Blume–Emery–Griffiths model on the fcc lattice, with J₁, J₂, J₄, K₁, h and D

The infinite fcc lattice consists of the integer points (x, y, z) with x + y + z even, with metric R² = x² + y² + z². Each site has a spin S = 0 or ±1, and H = Σ J SᵢSⱼ + Σ K Sᵢ²Sⱼ² + Σ D Sᵢ² − Σ h Sᵢ, counting each pair once, with couplings labelled by symmetry class.

class | R² | example | pairs per site
1 | 2 | (0,0,0) to (1,1,0) | 6
2 | 4 | (0,0,0) to (2,0,0) | 3
4 | 8 | (0,0,0) to (2,2,0) | 6

Bound the ground-state energy per site, E₀, for (J₁, J₂, J₄, K₁, h, D) = (4, −1, 1, 4, 22, 22), (3, −1, 1, 2, 69, 6) and (5, 2, 2, 2, 56, −3).

With spatial averages M = ⟨S⟩, Q = ⟨S²⟩, C = ⟨SᵢSⱼ⟩ and X = ⟨Sᵢ²Sⱼ²⟩, the energy per site is E = 6J₁C₁ + 3J₂C₂ + 6J₄C₄ + 6K₁X₁ − hM + DQ. An inequality that holds in every state of a small cluster can be averaged over all the cluster's symmetry images. That makes it a linear constraint on these moments in any configuration, periodic or not. Below, a, b, c, … are the values on a cluster's sites, in order, and brackets give the classes of their pairs. Each step adds a constraint that the last optimum violates, and minimizes E again. The steps were picked from a wider search, with the final certificate known.

For (4, −1, 1, 4, 22, 22), E = −22M + 22Q + 24C₁ − 3C₂ + 6C₄ + 24X₁. Term by term, E ≥ −55 at the moments (M, Q, C₁, C₂, C₄, X₁) = (1, 0, −1, 1, −1, 0).
On the site a (0,0,0), the integer N = a has ⟨N⟩ = M and ⟨N²⟩ = Q, so N(N−1) ≥ 0 gives L₁ = −M + Q ≥ 0. It was −1 at the last optimum; now linear programming gives E ≥ −33 at (1, 1, −1, 1, −1, 0).
On (0,0,0), (1,1,0) [in class 1], (a+b)(a+b−1) ≥ 0 gives L₂ = −M + Q + C₁ ≥ 0. It was −1; now E ≥ −11 at (0, 1, −1, 1, −1, 0).
On the sites of L₂, ab + a²b² ≥ 0 in all 3² states, so L₃ = C₁ + X₁ ≥ 0. It was −1; now E ≥ −9 at (1, 1, 0, 1, −1, 0).
On (0,0,0), (2,2,0) [in class 4], (a+b)(a+b−1) ≥ 0 gives L₄ = −M + Q + C₄ ≥ 0. It was −1; now E ≥ −3 at (1, 1, 0, 1, 0, 0).
On the sites of L₂, −a² − b² + a²b² ≥ −1 in all 3² states, so L₅ = 1 − 2Q + X₁ ≥ 0. It was −1, but (1/2, 1/2, 0, 1, 0, 0) still reaches −3.
On (0,0,0), (2,0,0) [in class 2], (a−b)(a−b−1) ≥ 0 gives L₆ = Q − C₂ ≥ 0. It was −1/2; now E ≥ −3/2 at (1/2, 1/2, 0, 1/2, 0, 0).
On the tetrahedron a (0,0,0), b (2,0,0), c (0,2,0), d (0,0,2) [ab, ac, ad in class 2; bc, bd, cd in 4], N = b+c+d−a has ⟨N⟩ = 2M and ⟨N²⟩ = 4Q − 6C₂ + 6C₄, so N(N−1) ≥ 0 gives L₇ = −M + 2Q − 3C₂ + 3C₄ ≥ 0. It was −1; now E ≥ −1/2 at (1/2, 1/2, 0, 1/6, 0, 0).
On the regular octahedron a (1,0,−1), b (1,−1,0), c (0,0,0), d (2,0,0), e (1,1,0), f (1,0,1) [ab, ac, ad, ae, bc, bd, bf, ce, cf, de, df, ef in 1; af, be, cd in 2], N = a+b+c+d+e+f has ⟨N⟩ = 6M and ⟨N²⟩ = 6Q + 24C₁ + 6C₂, so (N−1)(N−2) ≥ 0 gives L₈ = 1 − 9M + 3Q + 12C₁ + 3C₂ ≥ 0. It was −3/2; now E ≥ −1/5 at (1/5, 1/5, 0, 1/15, 0, 0).
The certificate is E + 1/5 = (83/5)L₁ + (108/5)L₃ + (12/5)L₄ + (6/5)L₇ + (1/5)L₈ + (12/5)X₁, in which no term is negative. From above, a search of periodic cells suggests S = +1 where 2x + z ≡ 0 mod 5; otherwise S = 0 (5-site cell). Per cell SᵢSⱼ sums to 0 over 30, 1 over 15 and 0 over 30 pairs, which matches the optimum, so E₀ = −1/5.
Relative to the ordering energy (a uniformly random configuration’s energy minus this one’s), 76/3 + 1/5 = 383/15, the gap went 215%, 128%, 42%, 34%, 11%, 11%, 5.1%, 1.2%, 0, and dropping one constraint reopens it to 4.4% (L₃), 3.1% (L₄), 3.1% (L₇) or 1.2% (L₈). Dropping just L₁ costs nothing. For general couplings the multipliers are (7D − 3J₂ − 30J₄ − 2h)/5 on L₁, (30J₁ + 12J₂ − 12h + 12D)/5 on L₃, (18J₂ + 30J₄ − 3h + 3D)/5 on L₄, (h − 6J₂ − D)/5 on L₇, (h − J₂ − D)/5 on L₈ and (30K₁ + 12h − 30J₁ − 12J₂ − 12D)/5 on X₁. Varying h alone, the proof holds for 21 ≤ h ≤ 26. Below 21 the structure is beaten by S = 0 everywhere, with moments (0, 0, 0, 0, 0, 0). Above 26 it is beaten by S = +1 where 2x + z ≡ 0 mod 4; otherwise S = 0 (4-site cell), with moments (1/4, 1/4, 0, 1/6, 1/12, 0).

For (3, −1, 1, 2, 69, 6), E = −69M + 6Q + 18C₁ − 3C₂ + 6C₄ + 12X₁. With L₁ to L₈, E ≥ −47 at (1, 1, 1/6, 1, 2/3, 1).
On the sites of L₂, (a+b−1)(a+b−2) ≥ 0 gives L₉ = 1 − 3M + Q + C₁ ≥ 0. It was −5/6; now E ≥ −34 at (1, 1, 1, 1/3, 0, 1).
On the sites of L₄, (a+b−1)(a+b−2) ≥ 0 gives L₁₀ = 1 − 3M + Q + C₄ ≥ 0. It was −1; now E ≥ −797/25 at (14/25, 14/25, 3/25, 23/75, 3/25, 3/25).
On the sites of L₇, N = b+c+d−a has ⟨N⟩ = 2M and ⟨N²⟩ = 4Q − 6C₂ + 6C₄, so (N−1)(N−2) ≥ 0 gives L₁₁ = 1 − 3M + 2Q − 3C₂ + 3C₄ ≥ 0. It was −3/25; now E ≥ −730/23 at (13/23, 13/23, 3/23, 19/69, 3/23, 3/23).
On the sites of L₈, N = a+b+c+d+e+f has ⟨N⟩ = 6M and ⟨N²⟩ = 6Q + 24C₁ + 6C₂, so (N−4)(N−5) ≥ 0 gives L₁₂ = 10 − 27M + 3Q + 12C₁ + 3C₂ ≥ 0. It was −27/23; now E ≥ −154/5 at (4/5, 4/5, 3/5, 2/3, 3/5, 3/5).
The certificate is E + 154/5 = 15L₁ + 12L₅ + (42/5)L₉ + (3/5)L₁₀ + (9/5)L₁₁ + (4/5)L₁₂. Take S = 0 where 2x + z ≡ 0 mod 5; otherwise S = +1 (5-site cell). Per cell SᵢSⱼ sums to 18 over 30, 10 over 15 and 18 over 30 pairs, which matches the optimum, so E₀ = −154/5.
Relative to the ordering energy, 28/3 + 154/5 = 602/15, the gap went 40%, 8.0%, 2.7%, 2.3%, 0, and dropping one constraint reopens it to 4.2% (L₁), 28% (L₅), 1.7% (L₉), 0.50% (L₁₀), 1.9% (L₁₁) or 2.3% (L₁₂). The simpler choice of S = 0 where 2x + z ≡ 0 mod 4; otherwise S = +1 (4-site cell) has moments (3/4, 3/4, 1/2, 2/3, 7/12, 1/2), so the certificate's nonzero term is L₁₀ = 1/12, and it lies (3/5)·(1/12) = 1/20 above the lower bound.

For (5, 2, 2, 2, 56, −3), E = −56M − 3Q + 30C₁ + 6C₂ + 12C₄ + 12X₁. With L₁ to L₁₂, E ≥ −99/4 at (1/2, 1/2, 1/8, 1/6, 0, 0).
On (2,0,0), (0,2,0), (0,0,2) [all pairs in class 4], (a+b+c−1)(a+b+c−2) ≥ 0 gives L₁₃ = 2 − 9M + 3Q + 6C₄ ≥ 0. It was −1; now E ≥ −23 at (1/2, 1/2, 1/12, 1/3, 1/6, 0).
On the regular tetrahedron a (0,0,0), b (1,1,0), c (1,0,1), d (0,1,1), add these lines, whose means follow the arrows:
  −2(a² + b² + c² + d²) → −8Q
  a²b² + a²c² + a²d² + b²c² + b²d² + c²d² → 6X₁
Over 3⁴ states the least sum is −3, so L₁₄ = 3 − 8Q + 6X₁ ≥ 0. It was −1; now E ≥ −339/16 at (1/2, 3/4, 1/96, 3/8, 1/24, 1/2).
On the regular tetrahedron a (0,0,0), b (2,2,0), c (2,0,2), d (0,2,2) [all pairs in class 4], N = a+b+c+d has ⟨N⟩ = 4M and ⟨N²⟩ = 4Q + 12C₄, so (N−2)(N−3) ≥ 0 gives L₁₅ = 3 − 10M + 2Q + 6C₄ ≥ 0. It was −1/4; now E ≥ −21 at (1/2, 1/2, 1/12, 1/3, 1/6, 1/6).
On the sites of L₈, N = a+b+c+d+e+f has ⟨N⟩ = 6M and ⟨N²⟩ = 6Q + 24C₁ + 6C₂, so (N−2)(N−3) ≥ 0 gives L₁₆ = 1 − 5M + Q + 4C₁ + C₂ ≥ 0. It was −1/3; now E ≥ −37/2 at (1/2, 1/2, 1/6, 1/3, 1/6, 1/6).
The certificate is E + 37/2 = (3/4)L₁ + (1/2)L₇ + (1/4)L₁₃ + 2L₁₄ + (3/2)L₁₅ + (15/2)L₁₆. Take S = +1 where 2x + z ≡ 0, 1 mod 4; otherwise S = 0 (4-site cell). Per cell SᵢSⱼ sums to 4 over 24, 4 over 12 and 4 over 24 pairs, which matches the optimum, so E₀ = −37/2.
Relative to the ordering energy, 10/3 + 37/2 = 131/6, the gap went 29%, 21%, 12%, 11%, 0, and dropping one constraint reopens it to 0.15% (L₁), 0.29% (L₁₃), 9.2% (L₁₄), 1.3% (L₁₅) or 11% (L₁₆). Dropping just L₇ costs nothing. As C₂ = 1/3 − (1/2)L₁ − (1/3)L₇ + (5/6)L₁₃ − (2/3)L₁₅, any configuration within ε of E₀ has 1/3 − (2/3)ε ≤ C₂ ≤ 1/3 + (10/3)ε.

The searches whose results were kept took 0.9 s.